Delsarte–Yudin and Cohn–Woo three-point bounds for 70 particles on the sphere S¹⁵ with the long-range repulsion −√r

N = 70 classical particles lie on the unit sphere in ℝ¹⁶, and r is the chord between two. The energy E sums −√r over all 2415 pairs, and E₀ is its minimum.

Bounds are rounded outwards (lower ones down, upper ones up). The percentages that pairs and triples leave or close come from the printed bounds.

With t = x·y = 1 − r²/2, a pair has f(t) = −(2 − 2t)^(1/4). The zonal polynomials of S¹⁵ are P₁ = t, P₂ = (16t² − 1)/15, P₃ = (6t³ − t)/5, P₄ = (120t⁴ − 36t² + 1)/85, … By the addition theorem, each structure factor S_k = 1 + (1/35) Σ_pairs P_k(t) is a sum of squares. For h = Σ c_k P_k,
E = 2450 c₀ − 35 h(1) + Σ_pairs (f − h) + 35 Σ_(k≥1) c_k S_k,
so E₀ ≥ 2450 c₀ − 35 h(1) if h ≤ f and c₁, c₂, … ≥ 0.

Where should h touch f? The uniform moments are ⟨t^j⟩ = 0, 1/16, 0, 1/96, … If S₁ to S_m vanished, a particle's 69 partners would have Σ t^j = 70⟨t^j⟩ − 1 = −1, 27/8, −1, −13/48, … up to j = m. Rule m, the Gauss or Radau quadrature for these sums, puts w partners at each root t of a polynomial. As f's derivatives are nonnegative, its Hermite interpolant there is an h ≤ f. Each has c_k ≥ 0, and proves E₀ ≥ 35 Σ w f. The last column is the rule's own 1 + Σ w P_(m+1)(t), which no real configuration can make negative. All entries are calculated from the unrounded t and w.
m | polynomial | t (w) | f(t) | lower bound | S_(m+1)
1 | 69t + 1 | −0.014 (69) | −1.193 | −2882.3 | −3.6
2 | (t + 1)(544t − 19) | −1 (3.29), 0.035 (65.71) | −1.414, −1.179 | −2873.69 | −2.8
3 | 424t² + 120t − 19 | −0.396 (17.29), 0.113 (51.71) | −1.293, −1.154 | −2870.9177 | 1.0
At m = 4 the rule needs w = −3.0 at t = −1. Rule 3 has S₅ = 1.4, S₆ = 0.97, S₇ = 0.85, S₈ = 1.0, S₉ = 1.0, and nothing negative up to k = 16, so by duality those degrees add nothing.

For an explicit h of degree 3, round the nodes to −0.4, −0.4, 0.1, 0.1 (doubled where h is tangent). Calculated unrounded and shown to 7 decimals, f's divided differences are
order 0: −1.2935687, −1.2935687, −1.1582922, −1.1582922
order 1: 0.2309944, 0.2705531, 0.3217478
order 2: 0.0791173, 0.1023895
order 3: 0.0465443
h = −1.2935687 + 0.2309944(t + 0.4) + 0.0791173(t + 0.4)² + 0.0465443(t + 0.4)²(t − 0.1)
= −1.1892569 + 0.2980118t + 0.1116983t² + 0.0465443t³
= −1.1822757 + 0.3057692 P₁ + 0.1047172 P₂ + 0.0387869 P₃.
Here f − h = (t + 0.4)²(t − 0.1)² f⁽⁴⁾(ξ)/24 ≥ 0, h(1) = −0.7330024 and E₀ ≥ −2870.921.

Could real particles follow rule 3? Call its shells A, B. The polynomials ℓ_a = Σ ℓ_ak P_k that are 1 on shell a and 0 on the others are 0.2221 − 1.9636 P₁, 0.7779 + 1.9636 P₁. Sums of their products would be uniform averages, so a pair in shell c, at t, would carry 70 Σ ℓ_ak ℓ_bk P_k(t)/n_k − ℓ_a(1)δ_bc − ℓ_b(1)δ_ac triangles with the other sides a and b, where n_k = 1, 16 counts harmonics. The table uses the unrounded t and ℓ.
ab on c | Gram determinant | count
AA on A | 0.405 | 0.254
AB on A | 0.709 | 16.036
BB on A | 0.807 | 35.673
AA on B | 0.709 | 5.362
AB on B | 0.807 | 11.928
BB on B | 0.965 | 38.781
The counts aren't all integers. About one particle, each of its B partners would see others at azimuthal cosines −0.414 (×11.928), 0.102 (×38.781), so (from the unrounded values) their structure factors on S¹⁴ would start 0, 0, 0.23, 1.08, 1.36, 0.94.

For three distinct particles x, y, z let u = x·y, v = x·z, p = y·z − uv and q = (1 − u²)(1 − v²). The zonal polynomials of the azimuths about x become Q₀ = 1, Q₁ = p, Q₂ = (15p² − q)/14, Q₃ = (17p³ − 3pq)/14, Q₄ = (323p⁴ − 102p²q + 3q²)/224, Q₅ = (399p⁵ − 190p³q + 15pq²)/224, … Averaged over triples, M_k[i, j] = 68⟨u^i v^j Q_k⟩ + ⟨u^(i+j) (1 − u²)^k⟩ is positive semidefinite, by the same addition theorem, and the Gram determinant requires q ≥ p². A semidefinite program adds this up to total degree D, and interval arithmetic verifies its bound.
D | moments | nearest shells t (w) with w > 0.06, uncertified | lower bound | seconds
6 | 22 | −0.4 (17.3), 0.11 (51.7) | no gain | 0.3
8 | 40 | −0.4 (17.3), 0.11 (51.7) | no gain | 0.5
10 | 66 | −0.4 (17.3), 0.11 (51.7) | no gain | 0.9
12 | 101 | −0.4 (17.3), 0.11 (51.7) | no gain | 2.0

The best of 349 numerical descents has, numerically, 2 kinds of site (65 + 5). Its pairs lie at t = −0.438 (×65), −0.429 (×390), −1/4 (×140), 0.035 (×390), 0.096 (×390), 0.109 (×260), 0.124 (×390), 0.174 (×390), where f = −1.302, −1.300, −1.257, −1.179, −1.160, −1.155, −1.150, −1.134 (at the unrounded t). Its verified energy gives −2870.9177 ≤ E₀ ≤ −2870.8687. Random positions average −2853.76, so the correlation energy (the amount that the upper bound saves) is 17.11. Pairs alone leave 0.29% of the correlation energy. Triples close 0% of that at D = 6, 0% at D = 8, 0% at D = 10 and 0% at D = 12, leaving 0.29%.